Fermions at fillings 2/7, 4/9 and 2/3 of the lowest Landau level, with V₁ = 1 and V₇ = 0.5

Spin-polarized fermions on the infinite plane are confined to the lowest Landau level, with ν particles per flux quantum. A pair with relative angular momentum m costs Vₘ, with V₁ = 1 and V₇ = 0.5, and all others zero. We bound e, the least energy per particle, in this projected model.

Bounds are rounded outwards: lower ones down, and upper ones (the trial states' energies) up. Gaps and percentages come from the printed numbers.

The guiding centres Rⱼ have a structure factor s = ⟨|Σⱼ exp(ik·Rⱼ)|²⟩/N ≥ 0, averaged over angles and without the mean density's peak. Write x = k² and [f] = ∫s f exp(−x/2) dx. A particle has on average aₘ = 2ν − 2(−1)ᵐ + [Lₘ] ≥ 0 partners of relative angular momentum m, with Laguerre's Lₘ(x). The statistics make aₘ = 0 for even m. Pairs of holes can't be negative in number either, so aₘ ≥ 8 − 4/ν for odd m. With U = L₁ + 0.5L₇ = 3/2 − (9/2)x + (21/4)x² − (35/12)x³ + (35/48)x⁴ − (7/80)x⁵ + (7/1440)x⁶ − (1/10080)x⁷, e = ½ΣVₘaₘ = 1.5ν + 1.5 + [U]/2. Since s ≥ 0, any W ≤ U has [W] ≤ [U]. A certificate is a W whose moment the constraints bound from below. Interval arithmetic proves each inequality for all x > 0.

Those are the pair constraints. For three-fermion operators O, ⟨O†O + OO†⟩ ≥ 0 gives matrix conditions on the same unknowns. T2 is for a pair with odd m and a hole with angular momentum j about it, up to some m + j. Its diagonal is aₘ/4 + [ψ] ≥ 1, where ψ = 2(i!/(i + l)!) xˡ Lᵢ⁽ˡ⁾(x)² exp(−x/2), i = min(m, j) and l = |m − j|. T1 is for three particles, up to some total angular momentum, and starts with 3a₁ + a₃ ≥ 16 − 16/(3ν).

ν = 2/7. No short certificate was found that gains much.

ν = 4/9. No short certificate was found that gains much.

ν = 2/3. Take W = U.

So [W] = −2 + (a₁ − 2) + 0.5(a₇ − 2), and e ≥ 2.5 − 1 = 1.5.

Upper bounds come from Hartree–Fock states. Uniform occupation gives 2νΣVₘ, and each density wave adds its direct energy less its exchange. Laughlin's 1/p state has aₘ = 0 for m < p, so its energy is at most the largest that the constraints then allow. Each crystal starts as named and is iterated towards self-consistency, which changes its pattern where marked. Five crystals that converged poorly are left out.

State | ν = 2/7 | ν = 4/9 | ν = 2/3
uniform occupation | 0.858 | 1.334 | 2.000
stripes | 0.370 (period 3.6) | 0.833 (period 3.4) | 1.747 (period 3.5)
triangular Wigner crystal | 0.502 | 0.739 | 1.760 (of holes)
triangular crystal of 2-particle bubbles | 0.799 | – | 1.768 (of holes, relaxed to a honeycomb)
triangular crystal of 3-particle bubbles | 0.467 (relaxed to another pattern) | 0.846 (relaxed to another pattern) | –
Laughlin fluid | 1.304 (1/3 with quasiholes) | – | –
domains of Laughlin's 1/3 and 2/3 | – | 1.675 | 2.117

Optimized lower bounds follow, first from the pair constraints up to a given m, and last with one group of them left out.

Constraints | ν = 2/7 | ν = 4/9 | ν = 2/3 | Time
m ≤ 7 | 0 | 0 | 1.500 | 0.02 s
m ≤ 11 | 0 | 0 | 1.500 | 0.02 s
m ≤ 15 | 0 | 0 | 1.500 | 0.03 s
m ≤ 19 | 0 | 0 | 1.500 | 0.04 s
pairs and T1 to 15 | 0 | 0.107 | 1.500 | 0.2 s
pairs and T2 to 4 | 0 | 0 | 1.500 | 0.04 s
pairs and T2 to 10 | 0 | 0.245 | 1.500 | 0.3 s
pairs and T1 to 15 and T2 to 16 | 0 | 0.314 | 1.500 | 1.1 s
m ≤ 19 without aₘ ≥ 0 | −1.275 | −0.325 | 1.499 | –
m ≤ 19 without hole pairs | – | – | 1.005 | –

With gaps relative to the best trial energy:
At ν = 2/7, 0 ≤ e ≤ 0.370 (100%); these constraints give only the trivial lower bound.
At ν = 4/9, 0.314 ≤ e ≤ 0.739 (58%); T1 and T2 close 42% of the gap that pairs leave.
At ν = 2/3, 1.500 ≤ e ≤ 1.747 (14%); T1 and T2 add nothing visible to the pair constraints.

The first amplitudes at the relaxations' optima are uncertified. They're left out for ν = 2/7 and ν = 4/9.

m | 1 | 3 | 5 | 7
ν = 2/3: aₘ with pair constraints | 2.00 | 3.28 | 2.76 | 2.00
in the best trial state | 2.26 | 2.86 | 2.77 | 2.47